The Hartree–Fock weight in GeF, from energy moments

GeF has a bond of 1.77 Å, with z pointing from Ge to F. Ĥ is the Coulomb Hamiltonian of 11 electrons (30 more are frozen) in 8 orbitals: 7σ² 8σ² 4π⁴ 9σ² 5π¹ of Hartree–Fock (ROHF) in cc-pVTZ, and the 2 virtual combinations closest to the STO-3G space. Its rounded integrals define a finite-basis problem, not the continuum one. Energies are in mEh, with totals counted from E(ROHF) = −2174.885 Eh. The spin-averaged Fock levels are 7σ −1521 (85% on F), 8σ −703 (67% on F), 4π −618/−611, 9σ −478 (79% on Ge), 5π −105/85 and 10σ 306 (81% on Ge). Percentages are uncertified weights of orbitals on atoms and, below, of vectors in excitations i → a of the ROHF determinant (only the largest are listed).

ψ is the lowest of 252 ²B₁ states (in C₂v), with energy E₀. Bound w = |⟨Φ|ψ⟩|², for the ROHF determinant Φ, from its Lanczos coefficients a_k (diagonal) and b_k, which encode its energy moments, and a sharp floor under the second level. Bounds are rounded outwards. Widths are taken from the printed bounds; other table entries, intermediate steps and diagnostics use unrounded values.

As exceptions, (V/D)², the share of the variance and the share of the slack come from the printed numbers.

The second ²B₁ level (88% 4π → 5π), rounded down, is β = 302. A verified Cholesky factorization of Ĥ − β plus a rank-one term proves that only ψ lies below it (this step needs the whole matrix, and is not timed below). So w is Φ's whole weight below 302. These are the heaviest excitations in ψ, each with the norm V and mean energy D of its part of ĤΦ, and the first-order weight (V/D)² (all uncertified):
excitation | coupling V | energy D | (V/D)² | weight in ψ
9σ² → 5π² | 64 | 596 | 0.012 | 0.0098
9σ² → 10σ² | 77 | 1032 | 0.0056 | 0.0044
8σ 9σ → 5π² | 53 | 959 | 0.0031 | 0.0044
4π 9σ → 5π 10σ | 62 | 981 | 0.0040 | 0.0037
4π → 5π | 4 | 455 | 7.7×10⁻⁵ | 0.0023

Their V² make up 46% of the variance, b₁² = 190.60². With a₁ = 0, Cantelli's inequality gives w ≥ 302²/(302² + 190.60²) ≈ 0.715. Next, a₂ = 1536.67, so the Ritz values are 768.335 ∓ √(768.335² + 190.60²) = −23.29 and 1559.96. As E₀ is below the first, averaging (Ĥ − 1559.96)² in Φ gives w ≤ (190.60² + 1559.96²)/1583.25² ≈ 0.986 (Gauss). For the other side, the pivots of the Lanczos matrix minus β start from d₁ = −302, with d₂ = 1536.67 − 302 + 190.60²/302 = 1355.0. Closing the chain with a* = β + b₂²/d₂ = 302 + 878.87²/1355.0 = 872.0 makes β an eigenvalue, with the levels −48.7, 302 and 2155.4 (Gauss–Radau) and the lowest eigenvector (1, −0.2553, 0.2437). No spectrum with these moments has less weight below β (Chebyshev–Markov–Stieltjes), so w ≥ 1/(1 + 0.2553² + 0.2437²) ≈ 0.889.

Repeating this for 10 steps (0.7 ms to find a_k and b_k), the lowest levels also enclose E₀ (Lehmann, Ritz). The last column uses the uncertified w = 0.96627:
k | a_k | b_k | d_k | a* | E₀ ≥ | E₀ ≤ | w ≥ | w ≤ | width/(1 − w)
1 | 0 | 191 | −302 | 182 | −120.3 | 0 | 0.715 | 1 | 8.4
2 | 1537 | 879 | 1355 | 872 | −48.7 | −23.2 | 0.889 | 0.986 | 2.9
3 | 2607 | 1307 | 1735 | 1287 | −36.3 | −28.5 | 0.937 | 0.976 | 1.2
4 | 3691 | 2017 | 2404 | 1995 | −33.1 | −29.9 | 0.953 | 0.972 | 0.56
5 | 4422 | 2157 | 2427 | 2218 | −32.0 | −30.6 | 0.9601 | 0.9691 | 0.27
6 | 4843 | 1998 | 2625 | 1823 | −31.42 | −30.90 | 0.9636 | 0.9677 | 0.12
7 | 5042 | 2458 | 3219 | 2179 | −31.21 | −30.99 | 0.9653 | 0.9672 | 0.056
8 | 4324 | 2080 | 2145 | 2320 | −31.136 | −31.041 | 0.96587 | 0.96680 | 0.028
9 | 4276 | 2145 | 1956 | 2654 | −31.114 | −31.068 | 0.96608 | 0.96658 | 0.015
10 | 4523 | 1982 | 1869 | 2404 | −31.105 | −31.084 | 0.96618 | 0.96643 | 0.0074

At k = 3, 75% of the slack is in the lower bound, whose spectrum puts 0.050 at 302. The true second level has 0.00011, and the heaviest excited levels have 0.0053 at 544 (76% 9σ² → 5π²), 0.0059 at 625 (66% 8σ → 10σ) and 0.0024 at 747 (41% 4π 9σ → 5π 10σ), uncertified. Lowering β to 135 or 36 would leave w ≥ 0.854 or 0.529. Knowing E₀ = −31.10 would give Eckart's w ≥ 302/333.10 ≈ 0.906, and Gordon's w ≤ 1/(1 + (31.10/190.60)²) ≈ 0.975, and then [0.953, 0.969] at k = 2, [0.9624, 0.9674] at k = 3 and [0.9646, 0.9668] at k = 4.

Varying Ge–F, with new orbitals each time:
Ge–F | b₁ | a₂ | b₂ | β | w ≥ (Cantelli) | w at k = 2 | w later | heaviest excitation
1.77 Å | 191 | 1537 | 879 | 302 | 0.715 | [0.889, 0.986] | [0.9636, 0.9677] at k = 6 | 0.98% 9σ² → 5π²
2.10 Å | 178 | 1249 | 761 | 212 | 0.587 | [0.823, 0.981] | [0.9561, 0.9603] at k = 7 | 0.88% 9σ² → 10σ²
2.40 Å | 163 | 1053 | 633 | 157 | 0.481 | [0.771, 0.978] | [0.9510, 0.9558] at k = 8 | 1.1% 9σ² → 10σ²
2.80 Å | 148 | 901 | 483 | 115 | 0.376 | [0.743, 0.976] | [0.9497, 0.9529] at k = 10 | 1.5% 8σ² → 5π²

So w falls at each step up to 2.40 Å.